Ising model on the square lattice, with J₁, J₂, J₃ and h

The infinite square lattice consists of the integer points (x, y), with metric R² = x² + y². Each site has a spin σ = ±1, and H = Σ J σᵢσⱼ − Σ h σᵢ, counting each pair once, with couplings labelled by symmetry class.

class | R² | example | pairs per site
1 | 1 | (0,0) to (1,0) | 2
2 | 2 | (0,0) to (1,1) | 2
3 | 4 | (0,0) to (2,0) | 2

Bound the ground-state energy per site, E₀, for (J₁, J₂, J₃, h) = (3, −1, 1, 11), (3, 1, −1, 10), (−20, 16, 5, 24), (2, 1, 1, 13), (6, 4, 1, 20), (3, 2, 1, 5), (−4, 2, 2, 3), (−4, 1, 4, 4) and (3, 3, 3, 16).

With spatial averages M = ⟨σ⟩ and C = ⟨σᵢσⱼ⟩, the energy per site is E = 2J₁C₁ + 2J₂C₂ + 2J₃C₃ − hM. An inequality that holds in every state of a small cluster can be averaged over all the cluster's symmetry images. That makes it a linear constraint on these moments in any configuration, periodic or not. Below, a, b, c, … are the values on a cluster's sites, in order, and brackets give the classes of their pairs. Each step adds a constraint that the last optimum violates, and minimizes E again. The steps were picked from a wider search, with the final certificate known.

For (3, −1, 1, 11), E = −11M + 6C₁ − 2C₂ + 2C₃. Term by term, E ≥ −21 at the moments (M, C₁, C₂, C₃) = (1, −1, 1, −1).
On the pair a (0,0), b (1,0) [in class 1], L₁ = ⟨(1−a)(1−b)⟩ = 1 − 2M + C₁ ≥ 0. It was −2 at the last optimum; now linear programming gives E ≥ −10 at (0, −1, 1, −1).
On the right triangle a (0,0), b (2,0), c (1,1) [ac, bc in class 2; ab in 3], ⟨(a+b−c)²⟩ = 3 − 4C₂ + 2C₃ ≥ 1, as the sum is odd, so L₂ = 1 − 2C₂ + C₃ ≥ 0. It was −2; now E ≥ −8 at (0, −1, 0, −1).
On (0,0), (1,0), (2,0) [ab, bc in 1; ac in 3], (a+b+c)² ≥ 1 gives L₃ = 1 + 2C₁ + C₃ ≥ 0. It was −2; now E ≥ −15/2 at (1/2, 0, 0, −1).
On (0,0), (2,0) [in class 3], L₄ = ⟨(1−a)(1−b)⟩ = 1 − 2M + C₃ ≥ 0. It was −1; now E ≥ −7 at (1/3, −1/3, 1/3, −1/3).
The certificate is E + 7 = 5L₁ + L₂ + (1/2)L₃ + (1/2)L₄, in which no term is negative. From above, a search of periodic cells suggests σ = −1 only where x − y ≡ 0 mod 3 (3-site cell). Per cell 4 of 6, 2 of 6 and 4 of 6 pairs are antiparallel, which matches the optimum, so E₀ = −7.
Relative to the ordering energy (a uniformly random configuration’s energy minus this one’s), 7, the gap went 200%, 43%, 14%, 7.1%, 0, and dropping one constraint reopens it to 143% (L₁), 19% (L₂), 14% (L₃) or 7.1% (L₄). For general couplings the multipliers are (2J₁ − 2J₂ − 4J₃ + h)/3 on L₁, −J₂ on L₂, (4J₁ + 2J₂ + 4J₃ − h)/6 on L₃ and (4J₂ + 8J₃ + h − 4J₁)/6 on L₄. Varying J₂ alone, the proof holds for −7/4 ≤ J₂ ≤ 0. Below −7/4 the structure is beaten by σ = −1 only where x + y ≡ 0 mod 2 (2-site √2×√2 cell), with moments (0, −1, 1, 1).

For (3, 1, −1, 10), E = −10M + 6C₁ + 2C₂ − 2C₃. With L₁ to L₄, E ≥ −10 at (0, −1, −1, 1).
On (0,0), (1,0), (0,1) [ab, ac in 1; bc in 2], (a+b+c)² ≥ 1 gives L₅ = 1 + 2C₁ + C₂ ≥ 0. It was −2; now E ≥ −9 at (1/2, 0, −1, 1).
On (0,0), (1,1) [in class 2], L₆ = ⟨(1−a)(1−b)⟩ = 1 − 2M + C₂ ≥ 0. It was −1; now E ≥ −8 at (1/3, −1/3, −1/3, 1).
On the square a (0,0), b (1,0), c (0,1), d (1,1) [ab, ac, bd, cd in 1; ad, bc in 2], ⟨(a+b+c+d−1)²⟩ = 5 − 8M + 8C₁ + 4C₂ ≥ 1, so L₇ = 1 − 2M + 2C₁ + C₂ ≥ 0. It was −2/3; now E ≥ −7 at (1/2, 0, 0, 1).
The certificate is E + 7 = 3L₁ + (1/2)L₆ + (3/2)L₇ + 2(1 − C₃). Take σ = −1 only at (0,0), with periods (2,0), (0,2) (4-site 2×2 cell). Per cell 4 of 8, 4 of 8 and 0 of 8 pairs are antiparallel, which matches the optimum, so E₀ = −7.
Relative to the ordering energy, 7, the gap went 43%, 29%, 14%, 0, and dropping one constraint reopens it to 43% (L₁), 14% (L₆) or 14% (L₇). The simpler choice of σ = −1 only where x + y ≡ 0 mod 2 (2-site √2×√2 cell) has moments (0, −1, 1, 1), so the certificate's nonzero term is L₆ = 2, and it lies (1/2)·2 = 1 above the lower bound.

For (−20, 16, 5, 24), E = −24M − 40C₁ + 32C₂ + 10C₃. With L₁ to L₇, E ≥ −82 at (0, 1, −1, −1).
On the sites of L₅, (b+c−a)² ≥ 1 gives L₈ = 1 − 2C₁ + C₂ ≥ 0. It was −2; now E ≥ −42 at (0, 0, −1, −1).
On the sites of L₂, (a+b+c)² ≥ 1 gives L₉ = 1 + 2C₂ + C₃ ≥ 0. It was −2; now E ≥ −106/3 at (1/3, 1/3, −1/3, −1/3).
On a (−1,0), b (0,0), c (1,0), d (0,1) [ab, bc, bd in 1; ad, cd in 2; ac in 3], ⟨(a−b+c+d−1)²⟩ = 5 − 4M − 6C₁ + 4C₂ + 2C₃ ≥ 1, so L₁₀ = 2 − 2M − 3C₁ + 2C₂ + C₃ ≥ 0. It was −2/3; now E ≥ −30 at (1/5, 1/5, −3/5, 1/5).
On the square a (0,−1), b (−1,0), c (1,0), d (0,1) [ab, ac, bd, cd in 2; ad, bc in 3], ⟨(a+b+c+d−1)²⟩ = 5 − 8M + 8C₂ + 4C₃ ≥ 1, so L₁₁ = 1 − 2M + 2C₂ + C₃ ≥ 0. It was −2/5; now E ≥ −86/3 at (1/3, 1/3, −1/3, 1/3).
The certificate is E + 86/3 = 2L₆ + 10L₈ + (20/3)L₁₀ + (10/3)L₁₁. Take σ = −1 only where y ≡ 0 mod 3 (3-site cell). Per cell 2 of 6, 4 of 6 and 2 of 6 pairs are antiparallel, which matches the optimum, so E₀ = −86/3.
Relative to the ordering energy, 86/3, the gap went 186%, 47%, 23%, 4.7%, 0, and dropping one constraint reopens it to 4.7% (L₆), 33% (L₈), 12% (L₁₀) or 4.7% (L₁₁). For general couplings the multipliers are (h − 4J₃)/2 on L₆, (4J₂ − 4J₃ − h)/2 on L₈, (4J₃ + h − 2J₁ − 4J₂)/3 on L₁₀ and (2J₁ + 4J₂ + 2J₃ − h)/3 on L₁₁. Varying J₂ alone, the proof holds for 27/2 ≤ J₂ ≤ 21. Below 27/2 the structure is beaten by σ = +1 everywhere, with moments (1, 1, 1, 1). Above 21 it is beaten by σ = −1 only where y ≡ 0 mod 2 (2-site cell), with moments (0, 0, −1, 1).

For (2, 1, 1, 13), E = −13M + 4C₁ + 2C₂ + 2C₃. With L₁ to L₁₁, E ≥ −13/2 at (1/2, 0, 0, 0).
On the centred square a (0,−1), b (−1,0), c (0,0), d (1,0), e (0,1) [ac, bc, cd, ce in 1; ab, ad, be, de in 2; ae, bd in 3], ⟨(a+b+c+d+e−2)²⟩ = 9 − 20M + 8C₁ + 8C₂ + 4C₃ ≥ 1, so L₁₂ = 2 − 5M + 2C₁ + 2C₂ + C₃ ≥ 0. It was −1/2; now E ≥ −31/5 at (3/5, 1/5, 1/5, 1/5).
The certificate is E + 31/5 = (14/5)L₁ + (7/5)L₄ + (4/5)L₆ + (3/5)L₁₂. Take σ = −1 only where 2x − y ≡ 0 mod 5 (5-site √5×√5 cell). Per cell 4 of 10, 4 of 10 and 4 of 10 pairs are antiparallel, which matches the optimum, so E₀ = −31/5.
Relative to the ordering energy, 31/5, the gap went 4.8%, 0, and dropping one constraint reopens it to 45% (L₁), 13% (L₄), 3.7% (L₆) or 4.8% (L₁₂). As C₁ = 1/5 + (1/5)L₁ − (2/5)L₄ − (4/5)L₆ + (2/5)L₁₂, any configuration within ε of E₀ has 1/5 − ε ≤ C₁ ≤ 1/5 + (2/3)ε.

For (6, 4, 1, 20), E = −20M + 12C₁ + 8C₂ + 2C₃. With L₁ to L₁₂, E ≥ −9 at (1/2, 0, 0, 1/2).
The certificate is E + 9 = L₁ + (1/2)L₆ + (7/2)L₇ + 2L₁₂. Take σ = −1 only where 2x + y ≡ 0 mod 4 (4-site cell). Per cell 4 of 8, 4 of 8 and 2 of 8 pairs are antiparallel, which matches the optimum, so E₀ = −9.
Relative to the ordering energy, 9, dropping one constraint reopens the gap to 11% (L₁), 2.2% (L₆), 26% (L₇) or 11% (L₁₂). As C₂ = −L₁ + (1/2)L₆ + (1/2)L₇, any configuration within ε of E₀ has −ε ≤ C₂ ≤ ε.

For (3, 2, 1, 5), E = −5M + 6C₁ + 4C₂ + 2C₃. With L₁ to L₁₂, E ≥ −4 at (0, −1/3, −1/3, −1/3).
On the sites of L₁₂, ⟨(a+b+2c+d+e−1)²⟩ = 9 − 12M + 16C₁ + 8C₂ + 4C₃ ≥ 1, so L₁₃ = 2 − 3M + 4C₁ + 2C₂ + C₃ ≥ 0. It was −1/3; now E ≥ −7/2 at (0, −1/4, −1/2, 0).
On the sites of L₁₂, ⟨(a+b+c+d+e)²⟩ = 5 + 8C₁ + 8C₂ + 4C₃ ≥ 1, so L₁₄ = 1 + 2C₁ + 2C₂ + C₃ ≥ 0. It was −1/2; now E ≥ −17/5 at (1/5, −1/5, −1/5, −1/5).
The certificate is E + 17/5 = (2/5)L₁₂ + L₁₃ + (3/5)L₁₄. Take σ = −1 only where 2x − y ≡ 0, 1 mod 5 (5-site √5×√5 cell). Per cell 6 of 10, 6 of 10 and 6 of 10 pairs are antiparallel, which matches the optimum, so E₀ = −17/5.
Relative to the ordering energy, 17/5, the gap went 18%, 2.9%, 0, and dropping one constraint reopens it to 5.9% (L₁₃) or 2.9% (L₁₄). Dropping just L₁₂ costs nothing. The simpler choice of σ = −1 only where x − y ≡ 0 mod 3 (3-site cell) has moments (1/3, −1/3, 1/3, −1/3), so the certificate's nonzero term is L₁₄ = 2/3, and it lies (3/5)·(2/3) = 2/5 above the lower bound.

For (−4, 2, 2, 3), E = −3M − 8C₁ + 4C₂ + 4C₃. With L₁ to L₁₄, E ≥ −29/4 at (−1/4, 1/2, 0, −1).
On the sites of L₃, (a−b+c)² ≥ 1 gives L₁₅ = 1 − 2C₁ + C₃ ≥ 0. It was −1; now E ≥ −16/3 at (0, 1/3, −1/3, −1/3).
On the sites of L₁₂, ⟨(a+b−c+d+e)²⟩ = 5 − 8C₁ + 8C₂ + 4C₃ ≥ 1, so L₁₆ = 1 − 2C₁ + 2C₂ + C₃ ≥ 0. It was −2/3; now E ≥ −5 at (1/3, 1/3, 0, −1/3).
The certificate is E + 5 = (1/2)L₄ + L₁₀ + (3/2)L₁₅ + L₁₆. Take σ = −1 only where 3x + 2y ≡ 0, 1, 3, 10 mod 12 (12-site cell). Per cell 8 of 24, 12 of 24 and 16 of 24 pairs are antiparallel, which matches the optimum, so E₀ = −5.
Relative to the ordering energy, 5, the gap went 45%, 6.7%, 0, and dropping one constraint reopens it to 10% (L₁₀), 17% (L₁₅) or 6.7% (L₁₆). Dropping just L₄ costs nothing. For general couplings the multipliers are (4J₁ + 8J₃ + h)/6 on L₄, (h − 2J₁ − 4J₃)/3 on L₁₀, (4J₃ − 4J₁ − 6J₂ − h)/6 on L₁₅ and (2J₁ + 3J₂ + 4J₃ − h)/3 on L₁₆. Varying J₃ alone, the proof holds for 13/8 ≤ J₃ ≤ 11/4. Above 11/4 the structure is beaten by σ = −1 only where x − y ≡ 0, 1 mod 4 (4-site cell), with moments (0, 0, 0, −1).

For (−4, 1, 4, 4), E = −4M − 8C₁ + 2C₂ + 8C₃. With L₁ to L₁₆, E ≥ −8 at (0, 0, 0, −1).
The certificate is E + 8 = L₂ + 2L₁₁ + 4L₁₅ + (1 + C₃). Take σ = −1 only where x − y ≡ 0, 1 mod 4 (4-site cell). Per cell 4 of 8, 4 of 8 and 8 of 8 pairs are antiparallel, which matches the optimum, so E₀ = −8.
Relative to the ordering energy, 8, dropping one constraint reopens the gap to 6.3% (L₁₅). Dropping just L₂ or L₁₁ costs nothing. The simpler choice of σ = +1 everywhere has moments (1, 1, 1, 1), so the certificate's nonzero terms are L₁₁ = 2 and 1 + C₃ = 2, and it lies 2·2 + 2 = 6 above the lower bound.

For (3, 3, 3, 16), E = −16M + 6C₁ + 6C₂ + 6C₃. With L₁ to L₁₆, E ≥ −8 at (1/5, −1/5, 0, −3/5).
On a (1,−1), b (0,0), c (1,0), d (2,0), e (−1,1), f (0,1), g (1,1), k (2,1), l (3,1), m (0,2), o (1,2), p (2,2), r (1,3), add these lines, whose means follow the arrows:
  −2(a + e + l + r) − 3(b + c + d + f + k + m + o + p) − 6g → −38M
  ac + bc + bf + cd + cg + dk + ef + fg + fm + gk + go + kl + kp + mo + op + or → 16C₁
  ab + ad + be + bg + cf + ck + dg + dl + em + fo + gm + gp + ko + lp + mr + pr → 16C₂
  ag + bd + bm + co + dp + eg + fk + gl + gr + mp → 10C₃
Over 2¹³ states the least sum is −16, so L₁₇ = 8 − 19M + 8C₁ + 8C₂ + 5C₃ ≥ 0. It was −2/5; now E ≥ −132/17 at (3/17, −3/17, 0, −11/17).
On a cluster of 16 sites, optimized weights (not listed), checked on all 2¹⁶ states, give L₁₈ = 67 − 136M + 72C₁ + 62C₂ + 51C₃ ≥ 0. It was −46/17; now E ≥ −715/94 at (11/47, −21/188, 0, −25/47).
The certificate is E + 715/94 = (151/94)L₄ + (55/188)L₁₁ + (21/94)L₁₇ + (11/188)L₁₈. Take σ = −1 only where 13x − y ≡ 0, 1, 4, 5, 8, 11, 12, 15, 18, 21, 22, 25 mod 28 (28-site cell). Per cell 32 of 56, 28 of 56 and 48 of 56 pairs are antiparallel, and the moments are (1/7, −1/7, 0, −5/7), so −715/94 ≤ E₀ ≤ −52/7. The gap, (21/94)·(4/7) + (11/188)·(6/7) = 117/658, comes from L₁₇ = 4/7 and L₁₈ = 6/7. The search did not close it.
Relative to the ordering energy, 52/7, the gap went 7.7%, 4.5%, 2.4%, and dropping one constraint widens it to 9.0% (L₄), 3.8% (L₁₁), 3.0% (L₁₇) or 4.5% (L₁₈). The simpler choice of σ = −1 only where x − y ≡ 0 mod 3 (3-site cell) has moments (1/3, −1/3, 1/3, −1/3), so the certificate's nonzero terms are L₁₁ = 2/3 and L₁₈ = 4/3, and it lies (55/188)·(2/3) + (11/188)·(4/3) = 77/282 above the lower bound.

The searches whose results were kept took 2 s.